Moment hierarchy for the mixed-field Ising antiferromagnet on the stacked deltoidal trihexagonal lattice, J = (1, 1, 1, 1, 1), g = 6, h = 1.2

Spins 1/2 with Pauli matrices X, Y, Z sit on the infinite stacked deltoidal trihexagonal lattice (identical layers directly above each other). Its 3D cell has six sites (A, B1 to B3, C1, C2), and B1(−1,1,0) is B1 shifted by (−1,1,0) cells. Each cell's 18 bonds form five symmetry classes:
class 1, J₁ = 1: A–B1, A–B1(−1,1,0), A–B2, A–B2(−1,0,0), A–B3, A–B3(0,1,0) (in a layer, making sheets)
class 2, J₂ = 1: B1–C1, B1–C2, B2–C1(0,1,0), B2–C2, B3–C1, B3–C2(−1,0,0) (in a layer, making sheets)
class 3, J₃ = 1: B1–B1(0,0,1), B2–B2(0,0,1), B3–B3(0,0,1) (between layers, making chains)
class 4, J₄ = 1: A–A(0,0,1) (between layers, making chains)
class 5, J₅ = 1: C1–C1(0,0,1), C2–C2(0,0,1) (between layers, making chains)
H = Σ J ZᵢZⱼ − h Σ Xᵢ − g Σ Zᵢ counts each bond once, with g = 6 and h = 1.2. Bound the ground-state energy per site, e.

Bounds and proved ranges are rounded outwards (lower ends down, upper ends up). Gaps and percentages come from the printed numbers.

Let z₁, z₂, z₃, z₄, z₅ be the means of ⟨ZZ⟩ over each class, x(A), x(B), x(C) those of ⟨X⟩ over each letter's sites and m(A), m(B), m(C) those of ⟨Z⟩ over each letter's sites. Then e = z₁ + z₂ + 0.5 z₃ + (1/6)z₄ + (1/3)z₅ − 0.2 x(A) − 0.6 x(B) − 0.4 x(C) − m(A) − 3m(B) − 2m(C). Squares give a first bound. Products are symmetrized, so that anticommuting strings cancel, and a string outside H is bounded by ±1.
Call A site 0 and B1, B2, B3, B2(−1,0,0), B3(0,1,0), B1(−1,1,0), A(0,0,1), A(0,0,−1) sites 1 to 8, with T₁ = Z₀Z₁+Z₀Z₂+Z₀Z₃+Z₀Z₄+Z₀Z₅+Z₀Z₆, T₂ = Z₀Z₇+Z₀Z₈, T₃ = X₀ and T₄ = Z₀. For V = −1.33 − 0.15 T₁ − 0.21 T₂ + 0.53 T₃ + T₄,
  0 ≤ V² = 1.7689 + 0.399 T₁ + 0.5586 T₂ − 1.4098 T₃ − 2.66 T₄ + 0.0225 T₁² + 0.063 T₁T₂ − 0.159 T₁T₃ − 0.3 T₁T₄ + 0.0441 T₂² − 0.2226 T₂T₃ − 0.42 T₂T₄ + 0.2809 T₃² + 1.06 T₃T₄ + T₄².
On average T₁ = 6z₁, T₂ = 2z₄, T₃ = x(A), T₄ = m(A), T₁² ≤ 36, T₁T₂ ≤ 12, T₁T₃ = 0, T₁T₄ = 6m(B), T₂² ≤ 4, T₂T₃ = 0, T₂T₄ = 2m(A), T₃² = 1, T₃T₄ = 0 and T₄² = 1, so 2.394 z₁ + 1.1172 z₄ − 1.4098 x(A) − 3.5 m(A) − 1.8 m(B) ≥ −4.7922.
Call B1 site 0 and A, A(1,−1,0), C1, C2, B1(0,0,1), B1(0,0,−1) sites 1 to 6, with T₁ = Z₀Z₁+Z₀Z₂, T₂ = Z₀Z₃+Z₀Z₄, T₃ = Z₀Z₅+Z₀Z₆, T₄ = X₀ and T₅ = Z₀. For V = −1.1 − 0.21 T₁ − 0.1 T₂ − 0.17 T₃ + 0.39 T₄ + T₅,
  0 ≤ V² = 1.21 + 0.462 T₁ + 0.22 T₂ + 0.374 T₃ − 0.858 T₄ − 2.2 T₅ + 0.0441 T₁² + 0.042 T₁T₂ + 0.0714 T₁T₃ − 0.1638 T₁T₄ − 0.42 T₁T₅ + 0.01 T₂² + 0.034 T₂T₃ − 0.078 T₂T₄ − 0.2 T₂T₅ + 0.0289 T₃² − 0.1326 T₃T₄ − 0.34 T₃T₅ + 0.1521 T₄² + 0.78 T₄T₅ + T₅².
On average T₁ = 2z₁, T₂ = 2z₂, T₃ = 2z₃, T₄ = x(B), T₅ = m(B), T₁² ≤ 4, T₁T₂ ≤ 4, T₁T₃ ≤ 4, T₁T₄ = 0, T₁T₅ = 2m(A), T₂² ≤ 4, T₂T₃ ≤ 4, T₂T₄ = 0, T₂T₅ = 2m(C), T₃² ≤ 4, T₃T₄ = 0, T₃T₅ = 2m(B), T₄² = 1, T₄T₅ = 0 and T₅² = 1, so 0.924 z₁ + 0.44 z₂ + 0.748 z₃ − 0.858 x(B) − 0.84 m(A) − 2.88 m(B) − 0.4 m(C) ≥ −3.2837.
Call C1 site 0 and B1, B3, B2(0,−1,0), C1(0,0,1), C1(0,0,−1) sites 1 to 5, with T₁ = Z₀Z₁+Z₀Z₂+Z₀Z₃, T₂ = Z₀Z₄+Z₀Z₅, T₃ = X₀ and T₄ = Z₀. For V = −0.93 − 0.18 T₁ − 0.13 T₂ + 0.31 T₃ + T₄,
  0 ≤ V² = 0.8649 + 0.3348 T₁ + 0.2418 T₂ − 0.5766 T₃ − 1.86 T₄ + 0.0324 T₁² + 0.0468 T₁T₂ − 0.1116 T₁T₃ − 0.36 T₁T₄ + 0.0169 T₂² − 0.0806 T₂T₃ − 0.26 T₂T₄ + 0.0961 T₃² + 0.62 T₃T₄ + T₄².
On average T₁ = 3z₂, T₂ = 2z₅, T₃ = x(C), T₄ = m(C), T₁² ≤ 9, T₁T₂ ≤ 6, T₁T₃ = 0, T₁T₄ = 3m(B), T₂² ≤ 4, T₂T₃ = 0, T₂T₄ = 2m(C), T₃² = 1, T₃T₄ = 0 and T₄² = 1, so 1.0044 z₂ + 0.4836 z₅ − 0.5766 x(C) − 1.08 m(B) − 2.38 m(C) ≥ −2.601.
Multiplying by 0.1179, 0.6993 and 0.6893 and adding gives e ≥ −4.65417 + R, with the remainder R = 0.0716 z₁ − 0.00003 z₂ − 0.02308 z₃ + 0.03495 z₄ − 0.00002 z₅ − 0.03379 x(A) − 0.0000006 x(B) − 0.00255 x(C) + 0.00007 m(A) − 0.02936 m(B) − 0.07975 m(C) (rounded away from zero). Since z₁ ≥ −1, z₂ ≤ 1, z₃ ≤ 1, z₄ ≥ −1, z₅ ≤ 1, x(A) ≤ 1, x(B) ≤ 1, x(C) ≤ 1, m(A) ≥ −1, m(B) ≤ 1 and m(C) ≤ 1, R ≥ −0.27521. So e ≥ −4.9294.

Any state bounds e from above. These repeat a unit along the given cell vectors, perhaps with commuting or disjoint gates on top, so that interval arithmetic can evaluate them on the infinite lattice.
optimized unit | repeated by | e ≤
twelve unentangled spins | (1,0,0) (0,1,0) (0,0,2) | −3.8174
twelve spins with 36 commuting gates exp(−iθSᶻSᶻ), one a bond, in local axes | (1,0,0) (0,1,0) (0,0,2) | −3.8255
one 12-site cluster | (1,0,0) (0,1,0) (0,0,2) | −3.8222
one 12-site cluster joined by three 4-site gates | (1,0,0) (0,1,0) (0,0,2) | −3.8261

The matrix ⟨P†Q⟩ over any list of operators is positive semidefinite in every state. A ground state averaged over symmetries keeps its energy, so entries can be equated under translations and 24 point operations, and many vanish or coincide by spin symmetries and time reversal. Optimizing over the remaining entries, or moments, is a semidefinite program, whose dual certificate is verified in interval arithmetic. Lists are centred on A, B1 and C1, with 1 included, and reach is the sum of an operator's sites' distances from the centre, in bonds. For example, with A, B1, A(0,0,1), B2 as sites 0 to 3, the matrix's real part includes
P \ Q | Z₀ | Z₁ | Z₂ | Z₃ | iY₀
Z₀ | 1 | z₁ | z₄ | z₁ | x(A)
Z₁ | z₁ | 1 | ⟨Z₁Z₂⟩ | ⟨Z₁Z₃⟩ | 0
Z₂ | z₄ | ⟨Z₁Z₂⟩ | 1 | ⟨Z₁Z₂⟩ | 0
Z₃ | z₁ | ⟨Z₁Z₃⟩ | ⟨Z₁Z₂⟩ | 1 | 0
iY₀ | x(A) | 0 | 0 | 0 | 1

rung | operators added (how many at each centre) | moments | e ≥ | relative gap to −3.8261 | seconds
1 | X, Y, Z to reach 1 (27+21+18); H's own bond strings to reach 1 (8+6+5) | 108 | −3.8738 | 1.2% | <0.1
2 | X, Y, Z to reach 2 (105+81+60) | 384 | −3.8606 | 0.90% | 0.4
3 | other Pauli strings on bonds to reach 1 (64+48+40) | 991 | −3.8342 | 0.21% | 2
4 | X, Y, Z to reach 3 (291+219+156); H's own bond strings to reach 3 (52+38+28) | 3063 | −3.8322 | 0.16% | 17

Starting from rung 3's −3.8342, each group of operators is either dropped or extended by one shell, and the extensions' gains were used to choose rung 4:
operators | e ≥ if dropped | next reach (how many) | moments | e ≥ if extended
X, Y, Z | −3.8519 | 3 (291+219+156) | 2444 | −3.8326
H's own bond strings | −3.8344 | 3 (52+38+28) | 1510 | −3.8338
other Pauli strings on bonds | −3.8606 | not run | – | –
Dropping other Pauli strings on bonds costs most, 0.0264 or 326% of that rung's gap. Of the extensions that were run, that of X, Y, Z gains most, 0.0016 or 20% of that rung's gap.

Rung 4 raises the −4.9294 worked out above to −3.8322, with a separate certificate that isn't printed. So −3.8322 ≤ e ≤ −3.8261, which is 0.0087 to 0.0148 below the unentangled state's −3.8174. Minimizing and maximizing a mean under rung 3 and e ≤ −3.8261 bounds it too.
symmetry-averaged mean | rung 4, uncertified | best trial state | proved range
z₁ | −0.312 | −0.329 | −0.458 to −0.142
z₂ | 0.397 | 0.399 | 0.244 to 0.534
z₃ | 0.155 | 0.148 | not run
z₄ | −0.772 | −0.813 | not run
z₅ | 0.629 | 0.639 | not run
x(A) | 0.422 | 0.376 | not run
x(B) | 0.599 | 0.597 | not run
x(C) | 0.527 | 0.522 | not run
m(A) | 0.089 | 0.076 | not run
m(B) | 0.571 | 0.567 | not run
m(C) | 0.809 | 0.815 | 0.708 to 0.890
ZZ on A–C1 (2 steps) | 0.180 | not run | 0.071 to 0.299
ZZ on A–B1(0,0,1) (2 steps) | 0.405 | not run | 0.285 to 0.518
ZZ on A–C1(0,0,1) (3 steps) | −0.033 | not run | −0.173 to 0.125
ZZ on A–B1(0,0,2) (3 steps) | −0.296 | not run | not run
ZZ on A–C1(0,0,2) (4 steps) | 0.180 | not run | not run

At other values of g, rung 3 and a state with commuting gates, its repeating unit and angles chosen afresh for each row, give these bounds, beside some of the rung's uncertified means:
g | e ≥ | e ≤ | relative gap | m(A) | m(B) | m(C) | ZZ on A–C1
0 | −3.1243 | −3.1231 | 0.038% | 0.00 | 0.00 | 0.00 | 0.96
2 | −3.1411 | −3.1397 | 0.045% | 0.01 | 0.02 | 0.03 | 0.94
4 | −3.2360 | −3.2333 | 0.084% | 0.02 | 0.07 | 0.19 | 0.78
8 | −5.3442 | −5.3417 | 0.047% | 0.59 | 0.92 | 0.94 | 0.56
10 | −7.1833 | −7.1832 | 0.0014% | 0.89 | 0.96 | 0.97 | 0.87
14 | −11.0908 | −11.0906 | 0.0018% | 0.98 | 0.99 | 0.99 | 0.97